Order of two Bloch levels at A in a tetragonal lattice with space group P4₂/mnm

A particle in the infinite continuum has H = −∇² + V, with

V = −0.8 C₁ + 0.6 C₂ + 0.5 C₃
C₁ = cos x cos y
C₂ = cos x cos z + cos y cos z
C₃ = sin x sin y cos z

The coordinates are the phases bᵢ·r of the cell's reciprocal basis, so ∇² = ∂x² + ∂y² + 1.5∂z², with energies in units of ħ²b₁²/2m. Reciprocal vectors G = (h, j, l) have integer entries, and |G|² = h² + j² + 1.5l².

At Bloch vector k = (1/2, 1/2, 1/2), sector A is even under (x, y, z) → (−x + π, y + π, z + π), and odd under (−y, −x, −z). Sector B is odd under (x + π, −y + π, z + π) and (−y + π, x + π, −z + π). Bound their lowest levels, E_A and E_B, and Δ = E_B − E_A.

Bounds are rounded outwards (lower ones down, upper ones up), and each term in a sum's upper bound is rounded up. Percentages, and bounds on Δ for this V, come from the printed numbers.

Term by term V ≥ −(0.8×1 + 0.6×2 + 0.5×1) = −2.5, and subdividing the cell proves V ≥ v = −2.01.

Sector A has symmetrized waves of kinetic energy 0.875, 2.875, 2.875, …, of which eight are needed.

function | kinetic energy t | mean square
f₁ = sin(x/2 + y/2) cos(z/2) − sin(x/2 − y/2) sin(z/2) | 0.875 | 1/2
f₂ = sin(3x/2 + y/2) sin(z/2) − sin(3x/2 − y/2) cos(z/2) − sin(x/2 + 3y/2) sin(z/2) + sin(x/2 − 3y/2) cos(z/2) | 2.875 | 1
f₃ = sin(3x/2 + y/2) cos(z/2) + sin(3x/2 − y/2) sin(z/2) + sin(x/2 + 3y/2) cos(z/2) + sin(x/2 − 3y/2) sin(z/2) | 2.875 | 1
f₄ = sin(x/2 + y/2) cos(3z/2) + sin(x/2 − y/2) sin(3z/2) | 3.875 | 1/2
f₅ = sin(3x/2 + 3y/2) cos(z/2) − sin(3x/2 − 3y/2) sin(z/2) | 4.875 | 1/2
f₆ = sin(3x/2 + y/2) sin(3z/2) + sin(3x/2 − y/2) cos(3z/2) − sin(x/2 + 3y/2) sin(3z/2) − sin(x/2 − 3y/2) cos(3z/2) | 5.875 | 1
f₇ = sin(3x/2 + y/2) cos(3z/2) − sin(3x/2 − y/2) sin(3z/2) + sin(x/2 + 3y/2) cos(3z/2) − sin(x/2 − 3y/2) sin(3z/2) | 5.875 | 1
f₈ = sin(3x/2 + 3y/2) cos(3z/2) + sin(3x/2 − 3y/2) sin(3z/2) | 7.875 | 1/2

C₁f₁ = −(1/4) f₁ − (1/4) f₂ + (1/4) f₅
C₂f₁ = (1/4) f₃ + (1/4) f₇
C₃f₁ = (1/8) f₁ − (1/8) f₂ + (1/8) f₄ − (1/8) f₅ + (1/8) f₆ − (1/8) f₈
Vf₁ = 0.2625 f₁ + 0.1375 f₂ + 0.15 f₃ + 0.0625 f₄ − 0.2625 f₅ + 0.0625 f₆ + 0.15 f₇ − 0.0625 f₈

So f₁ has energy θ = 0.875 + 0.2625 = 1.1375, and squared couplings (after normalization) w₂ = 0.1375²×2 = 0.0378125, w₃ = 0.15²×2 = 0.045, w₄ = 0.0625² = 1/256, w₅ = 0.2625² = 441/6400, w₆ = 0.0625²×2 = 0.0078125, w₇ = 0.15²×2 = 0.045 and w₈ = 0.0625² = 1/256. Orthogonal to f₁, H ≥ t + v ≥ 2.875 − 2.01 = 0.865. By the Schur complement, any E below 0.865 with Σ w/(t + v − E) ≤ θ − E is a lower bound. At E = 0.66 the sum is 0.0828125/0.205 + (1/256)/1.205 + (441/6400)/2.205 + 0.0528125/3.205 + (1/256)/5.205 ≤ 0.404 + 0.004 + 0.032 + 0.017 + 0.001 = 0.458, and θ − E = 0.4775, so E_A ≥ 0.66. Temple's inequality gives nothing from f₁, since 0.865, the bound on the sector's second level, doesn't exceed θ. V averages −0.1375 in f₃, so f₁ + u f₃ has energy (1.1375 + 0.6 u + 5.475 u²)/(1 + 2 u²), and u = −0.092 gives E_A ≤ 1.11.

Sector B starts at t = 0.875, 2.875, 2.875, …, of which eight are needed.

function | t | mean square
g₁ = sin(x/2 + y/2) sin(z/2) + sin(x/2 − y/2) cos(z/2) | 0.875 | 1/2
g₂ = sin(3x/2 + y/2) sin(z/2) − sin(3x/2 − y/2) cos(z/2) + sin(x/2 + 3y/2) sin(z/2) − sin(x/2 − 3y/2) cos(z/2) | 2.875 | 1
g₃ = sin(3x/2 + y/2) cos(z/2) + sin(3x/2 − y/2) sin(z/2) − sin(x/2 + 3y/2) cos(z/2) − sin(x/2 − 3y/2) sin(z/2) | 2.875 | 1
g₄ = sin(x/2 + y/2) sin(3z/2) − sin(x/2 − y/2) cos(3z/2) | 3.875 | 1/2
g₅ = sin(3x/2 + 3y/2) sin(z/2) + sin(3x/2 − 3y/2) cos(z/2) | 4.875 | 1/2
g₆ = sin(3x/2 + y/2) sin(3z/2) + sin(3x/2 − y/2) cos(3z/2) + sin(x/2 + 3y/2) sin(3z/2) + sin(x/2 − 3y/2) cos(3z/2) | 5.875 | 1
g₇ = sin(3x/2 + y/2) cos(3z/2) − sin(3x/2 − y/2) sin(3z/2) − sin(x/2 + 3y/2) cos(3z/2) + sin(x/2 − 3y/2) sin(3z/2) | 5.875 | 1
g₈ = sin(3x/2 + 3y/2) sin(3z/2) − sin(3x/2 − 3y/2) cos(3z/2) | 7.875 | 1/2

C₁g₁ = −(1/4) g₁ + (1/4) g₃ + (1/4) g₅
C₂g₁ = −(1/4) g₂ + (1/4) g₆
C₃g₁ = −(1/8) g₁ − (1/8) g₃ + (1/8) g₄ + (1/8) g₅ − (1/8) g₇ − (1/8) g₈
Vg₁ = 0.1375 g₁ − 0.15 g₂ − 0.2625 g₃ + 0.0625 g₄ − 0.1375 g₅ + 0.15 g₆ − 0.0625 g₇ − 0.0625 g₈

Here θ = 0.875 + 0.1375 = 1.0125, and w₂ = 0.15²×2 = 0.045, w₃ = 0.2625²×2 = 0.1378125, w₄ = 0.0625² = 1/256, w₅ = 0.1375² = 121/6400, w₆ = 0.15²×2 = 0.045, w₇ = 0.0625²×2 = 0.0078125 and w₈ = 0.0625² = 1/256. E must stay below 2.875 − 2.01 = 0.865. At E = 0.49 the sum is 0.1828125/0.375 + (1/256)/1.375 + (121/6400)/2.375 + 0.0528125/3.375 + (1/256)/5.375 ≤ 0.488 + 0.003 + 0.008 + 0.016 + 0.001 = 0.516, and θ − E = 0.5225, so E_B ≥ 0.49. Temple fails, as 0.865 ≤ θ. V averages 0.1375 in g₃, so g₁ + u g₃ has energy (1.0125 − 1.05 u + 6.025 u²)/(1 + 2 u²), and u = 0.13 gives E_B ≤ 0.95.

So far −0.62 ≤ Δ ≤ 0.29, which leaves the order open. Now let P project on a sector's n functions of least kinetic energy, listed above or not. Ritz's upper bound ignores the rest. Schur's lower bound keeps the couplings to them, but lowers V to −2.01 among them. Aronszajn's lowers W = V + 2.01 ≥ 0 to WP(PWP)⁻¹PW, and also bounds the second level, which Temple's inequality needs.

sector | n | Ritz (upper) | Schur | Aronszajn | Temple | (upper − best lower)/splitting | time
A | 1 | 1.14 | 0.66 | 0.69 | no bound | 271% | 4 ms
A | 3 | 1.088 | 1.019 | 1.021 | 0.887 | 40% | 4 ms
A | 7 | 1.0529 | 1.0486 | 1.0488 | 1.0402 | 2.5% | 5 ms
A | 19 | 1.049882 | 1.049788 | 1.049790 | 1.049263 | 0.055% | 6 ms
A | 46 | 1.04980263 | 1.04980254 | 1.04980254 | 1.04980149 | 5.4×10⁻⁵% | 9 ms
B | 1 | 1.02 | 0.49 | 0.54 | no bound | 289% | 3 ms
B | 3 | 0.914 | 0.860 | 0.863 | 0.783 | 31% | 3 ms
B | 7 | 0.8865 | 0.8826 | 0.8828 | 0.8752 | 2.2% | 3 ms
B | 19 | 0.883722 | 0.883683 | 0.883684 | 0.883453 | 0.023% | 5 ms
B | 46 | 0.88368860 | 0.88368854 | 0.88368854 | 0.88368785 | 3.6×10⁻⁵% | 8 ms

Hence −0.16611409 ≤ Δ ≤ −0.16611394, and B is lower. Among all the levels at this k (uncertified), E_A is shared by bands 7 and 8 and E_B is shared by bands 3 and 4.

First-order perturbation theory gives Δ = −0.125. Second order gives 1.1375 − 0.0828125/2 − (1/256)/3 − (441/6400)/4 − 0.0528125/5 − (1/256)/7 ≈ 1.0664 for A, which is provably too high, by about 10% of |Δ|. For B it gives 1.0125 − 0.1828125/2 − (1/256)/3 − (121/6400)/4 − 0.0528125/5 − (1/256)/7 ≈ 0.9039, which is provably too high, by about 12% of |Δ|.

By Hellmann–Feynman, ⟨C⟩ is a level's slope in that term's amplitude. The means in the converged states are uncertified, and the last column is proved.

term | mean in f₁ | in state A | in g₁ | in state B | Δ without the term
C₁ | −1/4 | −0.12 | −1/4 | −0.08 | [−0.131, −0.130]
C₂ | 0 | −0.16 | 0 | −0.18 | [−0.161, −0.160]
C₃ | 1/8 | 0.13 | −1/8 | −0.20 | [−0.000001, 0.000001]